Bounds on the magnetization curve of the spin-3/2 Heisenberg antiferromagnet on the square-octagon lattice, J = (3/4, 1)

Spins 3/2 sit on the infinite square-octagon lattice (4.8²). Its 2D cell has four sites (A1 to A4), and A4(0,−1) is A4 shifted by (0,−1) cells. Each cell's six bonds form two symmetry classes:
class 1, J₁ = 3/4: A1–A2, A1–A3, A2–A4, A3–A4 (making squares)
class 2, J₂ = 1: A1–A4(0,−1), A2–A3(1,0) (making dimers)
H = Σ J Sᵢ·Sⱼ − h Σ Sᶻᵢ counts each bond once, with ħ = 1. Bound the ground-state energy per site e at every h ≥ 0, and the field h* at which all spins become polarized.

Decimal bounds and ranges are rounded outwards (lower ends down, upper ends up). Gaps and the trial energy's size come from the rounded bounds.

Let c₁, c₂ be the mean of ⟨S·S⟩ over each class, and m that of ⟨Sᶻ⟩. Then e = (3/4)c₁ + (1/2)c₂ − hm. A piece with total spin T has Tᶻ ≤ T, so any rising line under its levels, plotted against T, is an operator inequality in Tᶻ. Averaged over the piece's symmetry copies, it holds for these means in any state. S₁, S₂, … are a piece's spins as listed, and a sum of spins shares its letter with its quantum number.

The bond A1–A2 has levels −15/4, −11/4, −3/4, 9/4 at T = 0, 1, 2, 3, so c₁ ≥ max[−15/4, 2m − 15/4, 4m − 19/4, 6m − 27/4].
The bond A1–A4(0,−1) likewise gives c₂ ≥ max[−15/4, 2m − 15/4, 4m − 19/4, 6m − 27/4].
(a) On the square {A1, A4, A2, A3} (opposite corners first), K = S₁+S₂, L = S₃+S₄ and T = K+L give K·L = (1/2)T(T+1) − (1/2)L(L+1) − (1/2)K(K+1). Its lowest level for each T is −12, −11, −9, −6, −2, 3, 9 at T = 0, 1, 2, 3, 4, 5, 6, and Tᶻ averages to 4m. So
  4c₁ ≥ max[−12, 4m − 12, 8m − 13, 12m − 15, 16m − 18, 20m − 22, 24m − 27].
(b) On the three-arm star {A1, A2, A3, A4(0,−1)}, K = S₂+S₃+S₄ and T = S₁+K give S₁·K = (1/2)T(T+1) − (1/2)K(K+1) − 15/8. Its lowest level for each T is −15/4, −21/4, −27/4, −33/4, −17/4, 3/4, 27/4 at T = 0, 1, 2, 3, 4, 5, 6, and Tᶻ averages to 4m. So
  2c₁ + c₂ ≥ max[−33/4, 16m − 81/4, 20m − 97/4, 24m − 117/4].

Minimizing e under these, with c₁ ≤ 9/4, c₂ ≤ 9/4 and |m| ≤ 3/2, gives a broken line:
h | optimal c₁, c₂ | optimal m | e ≥
0 to 1/4 | −9/4, −15/4 | 0 | −57/16
1/4 to 5/2 | −31/12, −37/12 | 1/3 | −167/48 − (1/3)h
5/2 to 17/4 | −9/4, −11/4 | 1/2 | −49/16 − (1/2)h
17/4 to 5 | −3/2, −7/4 | 3/4 | −2 − (3/4)h
5 to 27/4 | −1/2, −3/4 | 1 | −3/4 − h
27/4 to 15/2 | 3/4, 3/4 | 5/4 | 15/16 − (5/4)h
above 15/2 | 9/4, 9/4 | 3/2 | 45/16 − (3/2)h
As e is concave in h, and its slope is at least −3/2, only the corners need proof, each by a positive combination of the inequalities. For example:
  h = 0: e = (1/8)c₂ + (3/8)(2c₁ + c₂) ≥ −15/32 − 99/32 = −57/16
  h = 17/4: e = (1/2)(c₂ − 4m) + (3/4)(c₁ − 3m) ≥ −19/8 − 45/16 = −83/16
  h = 15/2: e = (3/4)(c₁ − 6m) + (1/2)(c₂ − 6m) ≥ −81/16 − 27/8 = −135/16

Trial states give upper bounds. In the cone state the spins have azimuth 0° at A1, 180° at A2, 180° at A3, 0° at A4, advancing by 180° and 180° per cell along the axes, and one polar angle θ. So e ≤ −(45/16) sin²θ + (45/16) cos²θ − (3/2)h cos θ, which is least at cos θ = (2/15)h, up to 1.
State 1 has all spins up: c₁ = 9/4, c₂ = 9/4 and m = 3/2, so e ≤ 45/16 − (3/2)h.

The pieces are added one at a time below. Gaps are relative to 2.812, the size of the trial energy at h = 0. The last column is what the inequalities allow once e is at most the trial energy, before that is rounded.
h | e ≥ from bonds | with (a) | with (b) | e ≤ | gap | m over its saturated value
0 | −4.688 | −4.125 | −3.563 | −2.812 (cone) | 27% | ≤ 0.38
2 | −4.688 | −4.188 | −4.146 | −3.212 (cone) | 33% | ≤ 0.57
4 | −5.438 | −5.063 | −5.063 | −4.412 (cone) | 23% | 0.15 to 0.75
6 | −6.938 | −6.750 | −6.750 | −6.412 (cone) | 12% | 0.46 to 0.90

Above h = 15/2 the lower bound equals the polarized state's energy, so h* ≤ 15/2 = 7.5. The cone is lower than that state up to h = 15/2. So h* = 15/2 exactly.